Weighted cluster bounds for the Hubbard model on the chain at n = 2/3

Spin-½ electrons move on an infinite one-dimensional lattice. The bonds are j–(j+1). Each site has two bonds.

  H = −Σ_bonds t T_ij + Σ_sites U d_i,

with T_ij = Σ_σ (c†_iσ c_jσ + h.c.), n_i = n_i↑ + n_i↓ and d_i = n_i↑ n_i↓. Here t = 1 and U = 4. There are n = 2/3 electrons per site, and e is the ground-state energy per site. How well do clusters of 2 to 8 sites, and stars, bound e from below?

Bounds are rounded outwards (lower ones down, upper ones up), and levels are rounded down unless marked “about”. Unless stated otherwise, gaps and percentages come from the printed numbers.

Single bonds. Sharing each site's terms equally among its bonds writes H as a sum of two-site operators h.
  1 per cell: h = −T_12 + 2(d_1 + d_2). Its covalent and even ionic singlets form [[0, −2], [−2, 2]]. With N = 0 to 4 electrons the lowest levels are 0, −1, 1 − √5 ≥ −1.2361, 1 and 4.
A bond holds N = 4/3 on average, and the cheapest mixture has N = 1 and 2, with weights 2/3 and 1/3, so e ≥ 2/3 × (−1) + 1/3 × (−1.2361) = −1.0787.

Stars. Give each site its own terms, with μ = 0.4, and half of each of its bonds. Its neighbours then enter through a single orbital 2, with hopping ½√(Σt²).
  Σt² = 2 × 1², so h = −√0.5 T_12 + 4 d_1 − 0.4 n_1, with lowest levels 0, −0.2 − 0.3√6 ≥ −0.9349, −1.3566, 1.4 − 0.1√374 ≥ −0.5340 and 3.2 for N = 0 to 4.
So e ≥ −1.3566 + 0.4 × 2/3 ≥ −1.0900.

Upper bounds come from trial states. Uncorrelated sites, filled at random so as to minimize just the on-site terms, have energy 0. A Hartree–Fock state in a tripled cell (local spins up to 0.29, hardly any net spin, densities that differ by up to 0.14 on equivalent sites) gives e ≤ −0.6961. Matrix-product states of bond dimension 16, 40 and 100 give e ≤ −0.8168, −0.8200 and −0.8207. A gap is the distance from a lower bound to −0.8207, relative to the energy 0.8207 gained over the uncorrelated sites.

Anderson's clusters. Averaging a ground state over the lattice's symmetries keeps its energy and gives equivalent terms equal means. So if a cluster operator h has the same total coefficient, for each type of term, as one cell of H − μ Σ n_i, then e − (2/3)μ = ⟨h⟩, which is at least the lowest level λ of h over all sectors of particle number and Sᶻ. Each bound has its own best μ, and a cluster's means refer to a mixture of the lowest states of h with the right density. The table gives the lower bound on e when each total is shared equally, and when the shares are optimized.
row | sites | bonds | largest sector | equal weights | optimized | gap | seconds
(a) | 0 1 2 | 2 | 9 | −1.0827 | −1.0411 | 27% | <0.1
(b) | 0 1 2 3 | 3 | 36 | −0.9260 | −0.9012 | 9.8% | <0.1
(c) | 0 1 2 3 4 | 4 | 100 | −0.9067 | −0.8735 | 6.4% | 0.1
(d) | 0 1 2 3 4 5 | 5 | 400 | −0.9168 | −0.8703 | 6.0% | 0.3
(e) | 0 1 2 3 4 5 6 | 6 | 1225 | −0.8806 | −0.8502 | 3.6% | 1
(f) | 0 1 2 3 4 5 6 7 | 7 | 4900 | −0.8736 | −0.8434 | 2.8% | 8
With equal weights (d) loses to some smaller cluster. Optimized, (d) with 6 sites beats every equal-weight row.

Number the sites as listed, from 1. Row (a) has bonds 12 23. Its optimized weights, at μ = 0, round to
  h = −(T_12 + T_23)/2 + 1.56(d_1 + d_3)/2 + 2.44 d_2 − 0.04(n_1 + n_3)/2 + 0.04 n_2.
With 0, 1, 2, … electrons the lowest levels are about 0.00, −0.70, −1.041, −0.83, −0.18, 1.27, 4.00. The proved minimum gives e ≥ −1.0411.

Row (c) has bonds 12 23 34 45. Its optimized weights, at μ = −0.06, round to
  h = −0.33(T_12 + T_45)/2 − 0.67(T_23 + T_34)/2 + 0.53(d_1 + d_5)/2 + 2.05(d_2 + d_4)/2 + 1.42 d_3 + 0.01(n_1 + n_5)/2 + 0.03(n_2 + n_4)/2 + 0.02 n_3.
The levels are about 0.00, −0.49, −0.76, −0.833, −0.835, −0.67, −0.38, 0.09, 1.00, 2.36, 4.12. The proved minimum gives e ≥ −0.8346 − 0.06 × 2/3 = −0.8746. A separate certificate, not shown, has less rounded coefficients, and its own minimum over all particle numbers gives −0.8735.

Row (d) has bonds 12 23 34 45 56. Its optimized weights, at μ = 0, round to
  h = −0.17(T_12 + T_56)/2 − 0.5(T_23 + T_45)/2 − 0.33 T_34 + 0.23(d_1 + d_6)/2 + 1.33(d_2 + d_5)/2 + 2.44(d_3 + d_4)/2 − 0.01(n_1 + n_6)/2 + 0.01(n_3 + n_4)/2.
The levels are about 0.00, −0.46, −0.74, −0.829, −0.870, −0.847, −0.77, −0.60, −0.38, 0.31, 1.08, 2.38, 4.00. The proved minimum gives e ≥ −0.8704. A separate certificate with less rounded coefficients gives −0.8703.

Row (e) has bonds 12 23 34 45 56 67. In its certificate, at μ = −0.04, h is the sum over rows of the coefficient times the average of the operators.
operators | equal share | mean at equal shares (uncertified) | optimized coefficient, rounded
T_ij, total −1:
  T_12, T_67 | 1/3 | 1.13 | −0.14
  T_23, T_56 | 1/3 | 1.08 | −0.35
  T_34, T_45 | 1/3 | 0.95 | −0.51
d_i, total 4:
  d_1, d_7 | 2/7 | 0.02 | 0.21
  d_2, d_6 | 2/7 | 0.06 | 0.99
  d_3, d_5 | 2/7 | 0.05 | 1.75
  d_4 | 1/7 | 0.04 | 1.05
n_i, total 0.04:
  n_1, n_7 | 2/7 | 0.61 | 0.01
  n_2, n_6 | 2/7 | 0.71 | 0.01
  n_3, n_5 | 2/7 | 0.67 | 0.01
  n_4 | 1/7 | 0.67 | 0.01
The levels are about 0.00, −0.40, −0.66, −0.77, −0.824, −0.823, −0.791, −0.68, −0.54, −0.31, 0.17, 0.79, 1.61, 2.72, 4.08. The proved minimum gives e ≥ −0.8242 − 0.04 × 2/3 ≥ −0.8509. A separate certificate with less rounded coefficients gives −0.8502. Equal weights let ⟨T_12⟩ exceed ⟨T_34⟩ by 0.18, and the optimum brings both to about 1.02.

Reweighting (e) gains 0.0304, or 51% of its gap at equal weights. By the unrounded bounds of separate runs, reweighting only d_i gives 34% of that gain, only T_ij gives 15% and only n_i gives 8%. Reweighting all but d_i gives 28%, all but T_ij gives 34% and all but n_i gives over 99%.

The gap 0.0295 of (e) splits among the terms of H by the difference of their uncertified means:
term | coefficient per site | mean in the bound | in the best trial state | part of the gap
T_ij | −1 | 1.015 | 0.983 | 0.032
d_i | 4 | 0.0413 | 0.0407 | −0.002

Result: −0.8434 ≤ e ≤ −0.8207, a gap of 2.8%. The lower bound comes from row (f), by a separate certificate that is not shown. The best mean-field energy found, −0.6961, is too high by 0.1246 to 0.1473.